An exciton in one subband of a thick well

The attraction v is the mean of 1/√(r² + z²) over a Gaussian separation z with standard deviation w = 2. In excitonic units the relative motion in the continuum plane has H = −½∇² + V, with V = −v. Enclose E, the third level with angular momentum m = 1.

Bounds are rounded outwards (lower ones down, upper ones up), and coefficients so as to lower each tangent and raise the parabola. Gaps and percentages come from the printed numbers.

On radial functions, with measure r dr, H = −½(d²/dr² + (1/r)d/dr) + 0.5/r² + V. Near 0, v ≈ 0.3989 ln(4.239/r), and far out v ≈ 1/r − 2/r³. Since V ≥ −1/r, the Coulomb level with two nodes, n = 7/2, gives E ≥ −1²/(2·3.5²) = −2/49. V is convex in 1/r, so it lies above its tangent at r = 13, −0.00166 − 0.9673/r. Hence E ≥ −0.00166 − 0.9673²/(2·3.5²) ≥ −0.03986. V is concave in r², so it lies below the parabola −0.04044 + 0.000009829r² that touches at r = 37. Its frequency is ω = √0.000019658, so E ≤ −0.04044 + 6ω ≤ −0.01383.

Some values, each from the unrounded v:
r | r·v | V | tangent | parabola
0.6 | 0.479 | −0.798 | −1.61 | −0.0404
2 | 0.790 | −0.395 | −0.485 | −0.0404
5 | 0.938 | −0.188 | −0.195 | −0.0402
10 | 0.982 | −0.0982 | −0.0984 | −0.0395
20 | 0.995 | −0.0498 | −0.0500 | −0.0365
30 | 0.998 | −0.0333 | −0.0339 | −0.0316
50 | 0.999 | −0.0200 | −0.0210 | −0.0159
100 | 1.00 | −0.0100 | −0.0113 | 0.0579

Temple's E ≥ ⟨H⟩ − variance/(ρ − ⟨H⟩) needs a floor ρ under all but three levels of m = 1. The tangent at r = 20, with n = 9/2, gives −0.00048 − 0.9856²/(2·4.5²) ≥ −0.02447. That is used as ρ.

Lehmann's and Ritz's bounds from r (1 + αr)exp(−αr), with a geometric sequence of α chosen afresh in each row. The moments (uncertified) are Ritz's, and the variance is that of the mixture with the highest Temple bound. Gaps are relative to the binding at the best upper bound.
functions | first α | ratio | ⟨r⟩ | ⟨v⟩ | variance | lower | upper | gap/binding | seconds, given the α
3 | 0.2 | 1.5 | 21.7 | 0.0619 | 2.2e-5 | −0.0370 | −0.0347 | 0.066 | 0.02
4 | 0.2 | 1.5 | 21.4 | 0.0641 | 8.7e-6 | −0.03566 | −0.03482 | 0.024 | 0.02
5 | 0.2 | 1.5 | 21.5 | 0.0636 | 1.3e-6 | −0.03496 | −0.03483 | 0.0037 | 0.02
7 | 0.2 | 1.5 | 21.5 | 0.0638 | 5.6e-7 | −0.034890 | −0.034838 | 0.0015 | 0.02
10 | 0.2 | 1.3 | 21.0 | 0.0649 | 1.6e-7 | −0.0348787 | −0.0348693 | 2.7e-4 | 0.02
14 | 0.1 | 1.3 | 21.0 | 0.0649 | 8.0e-9 | −0.03487238 | −0.03487160 | 2.2e-5 | 0.05
19 | 0.1 | 1.3 | 21.0 | 0.0649 | 6.9e-11 | −0.0348716126 | −0.0348716060 | 1.9e-7 | 0.06

So −0.0348716126 ≤ E ≤ −0.0348716060. Half of the variance comes from r < 1.0 with three functions, and from r < 0.32 with 19. Relative to the binding energy, the earlier lower bounds fall short of the best upper one by 17% (Coulomb) and 14% (tangent).

Varying w:
w | tangent | parabola | lower | upper
0.7 | −0.04069 | −0.01386 | −0.038690 | −0.038688
1.4 | −0.04033 | −0.01385 | −0.036460 | −0.036457
2 | −0.03986 | −0.01383 | −0.034872 | −0.034871
2.8 | −0.03907 | −0.0138 | −0.033097 | −0.033096
5.6 | −0.03584 | −0.01357 | −0.028651 | −0.028648